The first electron miniband of a GaAs/AlGaAs superlattice with seven layers in 34.5 nm

At zero in-plane momentum, an electron's envelope u(z) has H = −(d/dz) p (d/dz) + V, with p = (38.1/m) meV nm² for a relative mass m. These model layers repeat without end:

layer | material | d (nm) | V (meV) | m
1 | Al0.2Ga0.8As | 4 | 165 | 0.084
2 | GaAs | 7 | 0 | 0.067
3 | Al0.2Ga0.8As | 3.5 | 165 | 0.084
4 | GaAs | 7 | 0 | 0.067
5 | Al0.2Ga0.8As | 1.5 | 165 | 0.084
6 | GaAs | 8 | 0 | 0.067
7 | Al0.1Ga0.9As | 3.5 | 85 | 0.075

Enclose miniband 1 for all Bloch vectors, in meV.

All bounds are rounded outwards (lower ones down, upper ones up). Widths, gaps and percentages come from the printed bounds.

A free (Neumann) cut lets u jump, so it can only lower the levels. A hard (Dirichlet) one forces u = 0, and can only raise them. Neither leaves any dependence on the Bloch vector. Cutting all seven interfaces leaves boxes with levels V + p(jπ/d)², from j = 0 if free and j = 1 if hard. Here p ≈ 453.6, 569, 453.6, 569, 453.6, 569, 508 and pπ²/d² ≈ 280, 115, 365, 115, 1990, 87.7, 409. Rounded outwards, the free levels start 0, 0 and the hard ones 88, 115.

Cutting through the middles of layers 1, 3 and 5 leaves three wells.

between layers | lowest free levels ≥ | lowest hard levels ≤
1 and 3 | 37.31 | 52.35
3 and 5 | 29.55 | 62.22
5 and 1 | 24.91, 102.76 | 41.14, 147.77

Sorted, these put miniband 1 in [24.91, 41.14] and miniband 2 above 29.55, which doesn't separate them.

Each level is certified by a count. A layer's solution with end values u and w gives ⟨H − E⟩ = a(u² + w²) − 2buw, where q = √(|E − V|/p), a = pq cot qd and b = pq/sin qd (hyperbolic if E < V). Adding these forms gives an exact Schur complement, a cyclic matrix in which neighbouring interfaces couple by −b (the last by +b if u is antiperiodic). So the levels below E number Σ ⌊qd/π⌋, over layers with E > V, plus that matrix's negative pivots (Wittrick–Williams).

By Floquet theory the bottom of miniband 1 is the first periodic level. At E = 27.35, with p and q unrounded in the later columns:

layer | E − V | q | qd | a | b
1 | −137.65 | 0.5509 | 2.204 | 256.035 | 55.856
2 | 27.35 | 0.2193 | 1.535 | 4.447 | 124.790
3 | −137.65 | 0.5509 | 1.928 | 260.665 | 74.243
4 | 27.35 | 0.2193 | 1.535 | 4.447 | 124.790
5 | −137.65 | 0.5509 | 0.826 | 368.264 | 270.525
6 | 27.35 | 0.2193 | 1.754 | −23.166 | 126.844
7 | −57.65 | 0.3369 | 1.179 | 206.892 | 116.268

From the interface before layer 1, the diagonal is 462.927, 260.482, 265.112, 265.112, 372.711, 345.098, 183.726 and the corner entry −116.268. These rounded entries have pivots 463, 254, 204, 238, 307, 107, 0.27, of the same signs as the exact ones, so the count is 0 + 0 = 0 and the bottom is above 27.35.

The top of miniband 1 is the first antiperiodic level. At E = 27.55:

layer | E − V | q | qd | a | b
1 | −137.45 | 0.5505 | 2.202 | 255.869 | 55.907
2 | 27.55 | 0.2201 | 1.541 | 3.761 | 125.222
3 | −137.45 | 0.5505 | 1.927 | 260.506 | 74.297
4 | 27.55 | 0.2201 | 1.541 | 3.761 | 125.222
5 | −137.45 | 0.5505 | 0.826 | 368.172 | 270.568
6 | 27.55 | 0.2201 | 1.761 | −24.081 | 127.461
7 | −57.45 | 0.3363 | 1.177 | 206.695 | 116.354

From the interface before layer 1, the diagonal is 462.564, 259.630, 264.267, 264.267, 371.933, 344.091, 182.614 and the corner entry 116.354. These rounded entries have pivots 463, 253, 202, 237, 306, 105, −0.028, of the same signs as the exact ones, so the count is 0 + 1 = 1 and the top is below 27.55.

Bisecting on the same count gives the levels for each choice of cut:

cut at | bottom ≥ | top ≤ | excess over the last row's width | time
every interface | 0 | 88 | 4.6×10⁴% | –
every barrier | 24.91 | 41.14 | 8353% | 0.2 s
middle of layer 1 only | 27.330 | 27.609 | 45% | 86 ms on average
middle of layer 2 only | 27.302 | 27.602 | 56% | –
middle of layer 3 only | 26.82 | 28.21 | 624% | –
middle of layer 4 only | 24.55 | 32.28 | 3926% | –
middle of layer 5 only | 25.0 | 40.3 | 7869% | –
middle of layer 6 only | 25.9 | 38.8 | 6619% | –
middle of layer 7 only | 23.35 | 30.54 | 3645% | –
no cut | 27.358 | 27.550 | – | 87 ms

The free cut in layer 5 loses about 2.4 at the bottom. Adding γu² just after it and subtracting γu² just before it changes nothing in the uncut crystal, but makes the bound 26.343 at γ = 20, 27.356 at γ = 39 and 21.742 at γ = 79 meV nm. These γ are chosen from the uncut crystal's edge state, as about half, once and twice its p(du/dz)/u ≈ 39.3 there.

With no cut, the bottom is also at most 27.359 and the top at least 27.549, so the width lies in [0.190, 0.192]. Miniband 2 starts in [41.585, 41.586], so the gap above lies in [14.035, 14.037].